The low levels of Li₅H₄¹⁸⁺ as a centred tetrahedron with a larger concentric tetrahedron

Nucleus 1 (charge 3) is at the origin; nuclei 2–5 (charge 3) are 0.48 from the origin along (1,1,1), (1,−1,−1), (−1,1,−1) and (−1,−1,1); nuclei 6–9 (charge 1) are 0.96 from the origin along (1,1,1), (1,−1,−1), (−1,1,−1) and (−1,−1,1). They are held fixed. An electron in ℝ³, at distances r₁, …, r₉ from them, has H = −½Δ − 3/r₁ − … − 3/r₅ − 1/r₆ − 1/r₇ − 1/r₈ − 1/r₉ in atomic units. Which levels lie below −12.5, and in what order?

Bounds are rounded outwards (lower ones down, upper ones up). Gaps come from the printed bounds.

The point group Td makes the sites within {2–5} and {6–9} equivalent. Its 5 symmetry sectors are named here by a function that belongs to each, about the centroid, (s) being the invariant one; (x²−y²) is 2-fold, and (x,y,z) and (z(x²−y²)) are 3-fold. The second level of (s) is called 2(s). One s orbital on each of the 9 sites spans 3×(s) and 2×(x,y,z), and the 27 p orbitals span 2×(s), 5×(x,y,z), 2×(x²−y²) and 2×(z(x²−y²)).

The table gives the distances Rᵢⱼ and, from their unrounded values, the potential of the other charges Zⱼ and ⟨H⟩ (rounded up) in each nucleus's own 1s orbital.
site | to 1 | to 2–5 | to 6–9 | Σ Zⱼ/Rᵢⱼ | 1s energy
1 | – | 0.48 (×4) | 0.96 (×4) | 29.2 | −30.1
2 | 0.48 | 0.784 (×3) | 0.48, 1.21 (×3) | 22.3 | −25.3
6 | 0.96 | 0.48, 1.21 (×3) | 1.57 (×3) | 18.7 | −13.1

By Birman–Schwinger, the levels below −(5)²/2 are as many as the eigenvalues above 5 of Σ ZᵢPᵢₙ/n, where Zᵢ is site i's charge and Pᵢₙ projects on its shell n of Sturmians (hydrogen orbitals with exponent 5) in the inner product of −½Δ + 12.5. Past shell N, replacing 1/n by 0 can only lower that count, and by 1/(N+1) only raise it. The larger count is finite once 19/(N+1) < 5, from N = 3 on. Interval arithmetic gives these numbers of levels in each sector, and of states in all:
N | (s) | (x,y,z) | (x²−y²) | others | states | time
2 | ≥1 | ≥0 | ≥0 | ≥0 | ≥1 | 10 ms
3 | 1–6 | 1–8 | 0–3 | 0–2 | 4–42 | 30 ms
4 | 2–4 | 1–3 | 0–1 | 0 | 5–15 | 40 ms
6 | 2 | 2–3 | 1 | 0 | 10–13 | 70 ms
8 | 2 | 3 | 1 | 0 | 13 | 0.1 s
So exactly 13 states, not counting spin, lie below −12.5.

Moving the exponent from 5 until a count changes encloses each level E.
level | N=4 (0.2 s) | N=8 (0.3 s) | N=13 (2.9 s) | functions | last gap/(−E)
1(s) | [−33.2, −29.8] | [−32.51, −32.33] | [−32.463, −32.421] | 431 | 0.1%
2(s) | [−20.2, −14.6] | [−18.64, −18.27] | [−18.558, −18.502] | 431 | 0.3%
1(x,y,z) | [−24.9, −20.1] | [−23.76, −23.47] | [−23.69, −23.63] | 1034 | 0.3%
2(x,y,z) | [−17.2, −12.0] | [−16.11, −15.88] | [−16.061, −16.031] | 1034 | 0.2%
3(x,y,z) | [−14.6, −9.0] | [−13.22, −12.92] | [−13.155, −13.119] | 1034 | 0.3%
1(x²−y²) | [−15.6, −11.2] | [−14.86, −14.75] | [−14.8432, −14.8366] | 607 | 0.04%
Of 11 pairs of levels in different sectors, these columns order 5, 11 and 11. N = 13 proves 1(s) < 1(x,y,z) < 2(s) < 2(x,y,z) < 1(x²−y²) < 3(x,y,z).

The first excitation, to 1(x,y,z), costs between 8.73 and 8.84.

With all lengths times 2, N = 13 gives 1(s) in [−19.22, −19.11], 1(x,y,z) in [−15.68, −15.49], 2(s) in [−14.36, −14.08], 2(x,y,z) in [−11.794, −11.714], 1(x²−y²) in [−10.611, −10.595] and 3(x,y,z) in [−9.540, −9.506]. So these levels have the same order at both sizes.